Delsarte–Yudin bounds for 19 axes on ℝP² with the softened repulsion 1/(r² + 0.1)²

N = 19 undirected axes in ℝ³ act as classical particles. Two at an angle θ have the distance r = sin θ. The energy E sums 1/(r² + 0.1)² over all 171 pairs, and E₀ is its minimum.

Bounds are rounded outwards (lower ones down, upper ones up). Gaps come from the printed bounds, and shares of the gap are rounded so that they add up.

With t = cos²θ, a pair has f(t) = 1/(1.1 − t)². The zonal polynomials of ℝP² are P₁ = (3t − 1)/2, P₂ = (35t² − 30t + 3)/8, P₃ = (231t³ − 315t² + 105t − 5)/16, P₄ = (6435t⁴ − 12012t³ + 6930t² − 1260t + 35)/128, P₅ = (46189t⁵ − 109395t⁴ + 90090t³ − 30030t² + 3465t − 63)/256, … By the addition theorem, each structure factor S_k = 1 + (2/19) Σ_pairs P_k(t) is a sum of squares. For h = Σ c_k P_k,
E = 180.5 c₀ − 9.5 h(1) + Σ_pairs (f − h) + 9.5 Σ_(k≥1) c_k S_k,
so E₀ ≥ 180.5 c₀ − 9.5 h(1) if h ≤ f and c₁, c₂, … ≥ 0.

Where should h touch f? The uniform moments are ⟨t^j⟩ = 1/3, 1/5, 1/7, 1/9, 1/11, … If S₁ to S_m vanished, a particle's 18 partners would have Σ t^j = 19⟨t^j⟩ − 1 = 16/3, 14/5, 12/7, 10/9, 8/11, … up to j = m. Rule m, the Gauss or Radau quadrature for these sums, puts w partners at each root t of a polynomial. As f's derivatives are nonnegative, its Hermite interpolant there is an h ≤ f. Each has c_k ≥ 0, and proves E₀ ≥ 9.5 Σ w f. The last column is the rule's own 1 + Σ w P_(m+1)(t), which no real configuration can make negative. All entries are calculated from the unrounded t and w.
m | polynomial | t (w) | f(t) | lower bound | S_(m+1)
1 | 27t − 8 | 8/27 (18) | 1.548 | 264 | −5.3
2 | t(40t − 21) | 0 (7.84), 21/40 (10.16) | 0.8264, 3.025 | 353.4 | −3.5
3 | 455t² − 330t + 27 | 0.094 (11.22), 0.631 (6.78) | 0.9881, 4.552 | 398.4 | −1.7
4 | t(567t² − 490t + 75) | 0 (4.32), 0.199 (8.07), 0.665 (5.6) | 0.8264, 1.231, 5.295 | 410.21 | 1.1
At m = 5, 462t³ − 315t² + 5 has a root outside (0, 1). Rule 4 has S₆ = 5.0, S₇ = −2.0, S₈ = 0.78, S₉ = 0.71, S₁₀ = 1.2.

For an explicit h of degree 4, round the nodes to 0, 0.2, 0.2, 0.65, 0.65 (doubled where h is tangent). Calculated unrounded and shown to 4 decimals, f's divided differences are
order 0: 0.8264, 1.2346, 1.2346, 4.9383, 4.9383
order 1: 2.0406, 2.7435, 8.2305, 21.9479
order 2: 3.5144, 12.1933, 30.4832
order 3: 13.3521, 40.6442
order 4: 41.9878
h = 0.8264 + 2.0406t + 3.5144t(t − 0.2) + 13.3521t(t − 0.2)² + 41.9878t(t − 0.2)²(t − 0.65)
= 0.8264 + 0.7801t + 10.7699t² − 30.7351t³ + 41.9878t⁴
= 3.5151 + 9.0033 P₁ + 6.9757 P₂ + 3.2999 P₃ + 0.8352 P₄.
Here f − h = t(t − 0.2)²(t − 0.65)² f⁽⁵⁾(ξ)/120 ≥ 0, h(1) = 23.6292 and E₀ ≥ 409.9.

Rule 4 violates S₇ ≥ 0. Linear programs go further, with h ≤ f proved in interval arithmetic.
degree | k > 4 held at S_k ≈ 0 | nearest shells t (w) with w ≥ 0.01, uncertified | lower bound | next S_k ≤ −0.002 (k ≤ 18) | seconds
7 | 7 | 0.018 (5.45), 0.223 (7.07), 0.668 (5.48) | 410.92 | S₈ = −1.4 | 0.05
8 | 7, 8 | 0.105 (4.57), 0.27 (4.7), 0.672 (5.34) | 411.52 | S₉ = −0.38 | 0.06
9 | 7, 8, 9 | 0.139 (4.9), 0.292 (3.63), 0.672 (5.3) | 411.63 | S₁₂ = −0.056 | 0.06
12 | 7, 8, 9, 12 | 0.139 (4.89), 0.292 (3.61), 0.672 (5.3) | 411.63 | S₁₄ = −0.60 | 0.07
18 | 7, 8, 9, 14 | 0.143 (4.83), 0.294 (3.53), 0.672 (5.3) | 411.63 | – | 0.09

The best of 1000 numerical descents has, numerically, the point group D2h, 8 kinds of site and the Delaunay coordinations 5 (×6), 6 (×13), with t from 0 to 0.731. Its verified energy gives 411.63 ≤ E₀ ≤ 415.54. Relative to the upper bound, the gap is 36% at degree 1, 15% at 2, 4.1% at 3, 1.3% at 4, 1.1% at 7, 0.97% at 8, 0.94% at 9, 0.94% at 12 and 0.94% at 18.

Of the remaining gap of 3.91, Σ (f − h) supplies 51.4% (all shares are uncertified, and from unrounded values). Here the trial's pairs are assigned to the relaxed optimum's nearest shell in t:
r | partners, relaxed | partners, trial | share of gap
0.572 | 5.30 | 5.68 | 50.4%
0.840 | 3.53 | 3.16 | 0.8%
0.926 | 4.83 | 4.53 | 0.1%
0.990 | 2.19 | 2.32 | 0.1%
1.000 | 2.15 | 2.32 | under 0.1%
The S_k supply 48.6%, with 3.4% from those that the next table leaves out. Forbidding P_k at degree 18 adds the last column to the relative gap. A 0 means zero within the solvers' tolerance.
k | c_k | relaxed S_k | trial S_k | share of gap | loss
1 | 9.22 | 0 | 0.0017 | 3.8% | 61%
2 | 7.20 | 0 | 0.0038 | 6.6% | 31%
3 | 3.48 | 0 | 0.0034 | 2.9% | 12%
4 | 0.925 | 0 | 0.027 | 6.2% | 3.1%
5 | 0 | 1.6 | 2.0 | 0% | 0
6 | 0 | 3.5 | 2.4 | 0% | 0
7 | 0.138 | 0 | 0.33 | 11.0% | 0.21%
8 | 0.117 | 0 | 0.52 | 14.7% | 0.14%

No slack term can exceed the gap, so a ground state has every r ≥ 0.37 (by interval bounds on the last f − h; the trial's least is 0.518) and S₁ ≤ 3.91/(9.5c₁) ≤ 0.045.